Weighted clusters for the spin-1/2 Heisenberg model in a field on the bilayer square-kagome lattice, J = (1, 1, 1, 1), h = 0.8

Spins 1/2 sit on the infinite bilayer square-kagome lattice. Its 2D cell has twelve sites (A1 to A4, B1 to B8), and B4(0,1) is B4 shifted by (0,1) cells. Each cell's 30 bonds form four symmetry classes:
class 1, J₁ = 1: A1–B1, A1–B2, A1–B4(0,1), A1–B5(0,1), A2–B3, A2–B6(0,1), A2–B7, A2–B8(0,1), A3–B1, A3–B2(−1,0), A3–B4, A3–B5(−1,0), A4–B3(−1,0), A4–B6, A4–B7, A4–B8(−1,0) (in a layer, making separate nets)
class 2, J₂ = 1: B1–B2, B1–B4, B2–B5, B3–B7, B3–B8, B4–B5, B6–B7, B6–B8 (in a layer, making squares)
class 3, J₃ = 1: A1–A2, A3–A4 (rungs, making dimers)
class 4, J₄ = 1: B1–B7, B2–B3, B4–B6, B5–B8 (rungs, making dimers)
H = Σ J Sᵢ·Sⱼ − h Σ Sᶻᵢ counts each bond once, with h = 0.8 and ħ = 1. Bound the ground-state energy per site, e.

Bounds are rounded outwards (lower ones down, upper ones up). Unless stated otherwise, gaps and percentages come from the printed numbers.

Let c₁, c₂, c₃, c₄ be the means of ⟨S·S⟩ over each class and m(A), m(B) those of ⟨Sᶻ⟩ over each letter's sites. Then e = (4/3)c₁ + (2/3)c₂ + (1/6)c₃ + (1/3)c₄ − (4/15)m(A) − (8/15)m(B). Let each bond take the field 0.16 |J| from an A site and 0.16 |J| from a B site. One bond splits by its total Sᶻ, with levels −0.75, 0.25, 0.09, 0.41. Term by term, e ≥ −(5/2) × 0.75 = −1.8750.

Any state bounds e from above. These repeat a unit along the given cell vectors, perhaps with commuting or disjoint gates on top, so that interval arithmetic can evaluate them on the infinite lattice.
optimized unit | repeated by | e ≤
twelve unentangled spins | (1,0) (0,1) | −0.415 + 10⁻⁶
twelve spins with 30 commuting gates exp(−iθSᶻSᶻ), one a bond, in local axes | (1,0) (0,1) | −0.5405
one 16-site and one 8-site cluster | (1,1) (1,−1) | −0.5766
two 12-site clusters joined by four 4-site gates | (1,0) (0,2) | −0.5886

For Anderson's cluster bound, spread one cell's total couplings, 16 for c₁, 8 for c₂, 2 for c₃, 4 for c₄, −3.2 for m(A) and −6.4 for m(B), over the matching terms in a cluster, to make an operator W. Averaged over its symmetry copies, ⟨W⟩ = 12e in the ground state, so e ≥ λ/12 for its lowest eigenvalue λ. The weights can be tuned, and other terms added with weights that cancel over equivalent places, since neither changes that average. These are five of 38 clusters tried with tuned weights, each the best trade-off of bound and simplicity in its size range, except IV, picked as a weaker contrast:
I, a class-1 bond with five of its seven neighbours: A1, B1, B2, A2, B7, B4, A3
II, a class-1 bond with its seven neighbours: A1, B1, B2, A2, B7, B4, A3, B4(0,1), B5(0,1)
III, a class-1 bond with its seven neighbours and three further sites: A1, B1, B2, A2, B7, B4, A3, B4(0,1), B5(0,1), B3, B6, A4
IV, a square with eight of its ten neighbours: B1, B2, B3, B7, B4, B5, B6, B8, A3, A4, A3(1,0), A4(1,0)
V, B1 with its five neighbours and eight further sites: B1, B7, B2, B4, A1, A3, B3, B6, A2, A4, B2(−1,0), B4(0,1), B5(−1,0), B5(0,1)

The table has certified lower bounds on e, with the number of free weights in brackets. The gap is from a row's best bound to the best trial state's energy, relative to that energy's magnitude, 0.5886.
cluster | sites | bonds by class | equal weights | tuned weights | added pair terms | added three-site terms | gap | seconds
I | 7 | 5+2+1+1 | −0.8189 | −0.6985 (10) | −0.6945 (30) | −0.6756 (88) | 15% | 0.8
II | 9 | 7+3+1+1 | −0.8264 | −0.6753 (15) | −0.6732 (49) | −0.6561 (163) | 11% | 14
III | 12 | 10+5+2+3 | −0.7165 | −0.6576 (26) | −0.6532 (110) | not run | 11% | 21
IV | 12 | 8+8+2+4 | −0.8008 | −0.7265 (1) | −0.7213 (5) | −0.7210 (15) | 22% | 5
V | 14 | 12+6+2+3 | −0.7235 | −0.6546 (14) | −0.6506 (58) | not run | 11% | 32
On V, tuned weights close 51% of the gap from −0.7235 and added pair terms 3.0%. The 9 sites of II beat the 12 of IV by 0.0649.

Number the sites of I from 1 to 7. Each row's terms share its weight evenly.
for | terms | equal weight | mean in a ground state of that W | tuned weight
c₁ | 1–2 | 3.2 | −0.389 | 6.04
c₁ | 1–3 | 3.2 | −0.033 | 3.52
c₁ | 2–7 | 3.2 | 0.072 | 4.16
c₁ | 4–5 | 3.2 | −0.399 | 0.41
c₁ | 6–7 | 3.2 | −0.725 | 1.87
c₂ | 2–3 | 4 | −0.201 | 4.39
c₂ | 2–6 | 4 | −0.088 | 3.61
c₃ | 1–4 | 2 | −0.553 | 2
c₄ | 2–5 | 4 | −0.498 | 4
m(A) | 1 | −16/15 | −0.003 | −1.93
m(A) | 4 | −16/15 | 0.016 | −0.8
m(A) | 7 | −16/15 | −0.127 | −0.47
m(B) | 2 | −1.6 | −0.098 | −4.14
m(B) | 3 | −1.6 | 0.450 | −0.41
m(B) | 5 | −1.6 | 0.140 | −1.39
m(B) | 6 | −1.6 | 0.123 | −0.46
Equal weights let c₁ be −0.725 on 6–7 but 0.072 on the equivalent 2–7. Tuning gives these two terms the weights 1.9 and 4.2, and both means become −0.258 in a mixture of the tuned W's lowest states. For total Sᶻ = −3/2, −1/2, 1/2, 3/2, 5/2, W's lowest levels are −7.9897, −8.3773, −8.3827, −8.3817, −7.3673, and no other sector goes below the least of them. With these rounded weights, interval Cholesky factorization proves W ≥ −8.3828, so e ≥ −0.6986. The table's −0.6985 comes from a separate certificate, with the weights tuned to seven decimals.

That optimum still tells apart operators that the lattice makes equivalent. Added terms equalize the sets (a), (b) and (c) in turn, each the best of up to four tried, using seven of the 20 further free weights.
set | added terms | mean just before its turn | weight
(a) | Sᶻ₁Sᶻ₅ | 0.061 | 1.268
(a) | Sᶻ₂Sᶻ₄ | 0.062 | 0.617
(a) | Sᶻ₃Sᶻ₄ | 0.041 | −1.422
(a) | Sᶻ₅Sᶻ₇ | 0.006 | −0.463
(b) | Sᶻ₁Sᶻ₆ | −0.008 | −0.223
(b) | Sᶻ₃Sᶻ₇ | 0.058 | 0.223
(c) | SˣSˣ + SʸSʸ on 1–5 | 0.102 | 1.467
(c) | SˣSˣ + SʸSʸ on 2–4 | 0.099 | −0.229
(c) | SˣSˣ + SʸSʸ on 3–4 | 0.086 | −1.543
(c) | SˣSˣ + SʸSʸ on 5–7 | 0.107 | 0.305
The 16 earlier weights are now 5.994, 2.918, 4.176, 1.18, 1.732, 4.562, 3.438, 2, 4, −1.88, −0.94, −0.38, −4.216, −0.398, −1.491, −0.295. With this rounding, W ≥ −8.3508, so e ≥ −0.6959, a gain of 0.0027. With unrounded weights, the three steps bring 46%, 18% and 37% of the gain (101% in all, owing to rounding). The table's −0.6945 comes from a separate certificate, with all 30 free weights tuned to seven decimals.

The best lower bound is the table's entry for V with added pair terms, whose certificate isn't printed. So −0.6506 ≤ e ≤ −0.5886, which is 0.1736 to 0.2356 below the unentangled state's −0.415. Diagonalizing 12 sites with periods (1,0) (0,1) gives an uncertified −0.6092.
uncertified mean | optimum of cluster V | best trial state | difference × coefficient in e
c₁ | −0.1840 | −0.1436 | 0.0539
c₂ | −0.2111 | −0.1920 | 0.0127
c₃ | −0.4608 | −0.4179 | 0.0072
c₄ | −0.4535 | −0.4909 | −0.0125
m(A) | 0.0475 | 0.0866 | −0.0104
m(B) | 0.0447 | 0.0239 | 0.0111
The last column adds up to 0.0620, which is cluster V's gap.

Retuning cluster III, without added terms, at other values of h gives these bounds, beside some of its uncertified means:
h | e ≥ | m(A) | m(B)
0.2 | −0.6404 | 0.01 | 0.01
0.4 | −0.6433 | 0.02 | 0.02
0.6 | −0.6489 | 0.04 | 0.03
1 | −0.6696 | 0.08 | 0.07
1.2 | −0.6854 | 0.10 | 0.09
1.6 | −0.7392 | 0.17 | 0.15
Used as a trial state at another h, the original ground state has energy e + (−(1/3)m(A) − (2/3)m(B))(h − 0.8), which can't be below that row's bound. Since e ≤ −0.5886, h = 1.6 gives (1/3)m(A) + (2/3)m(B) ≤ (−0.7392 + 0.5886)/(−0.8) ≤ 0.189 and h = 0.2 gives (1/3)m(A) + (2/3)m(B) ≥ (−0.6404 + 0.5886)/0.6 ≥ −0.087.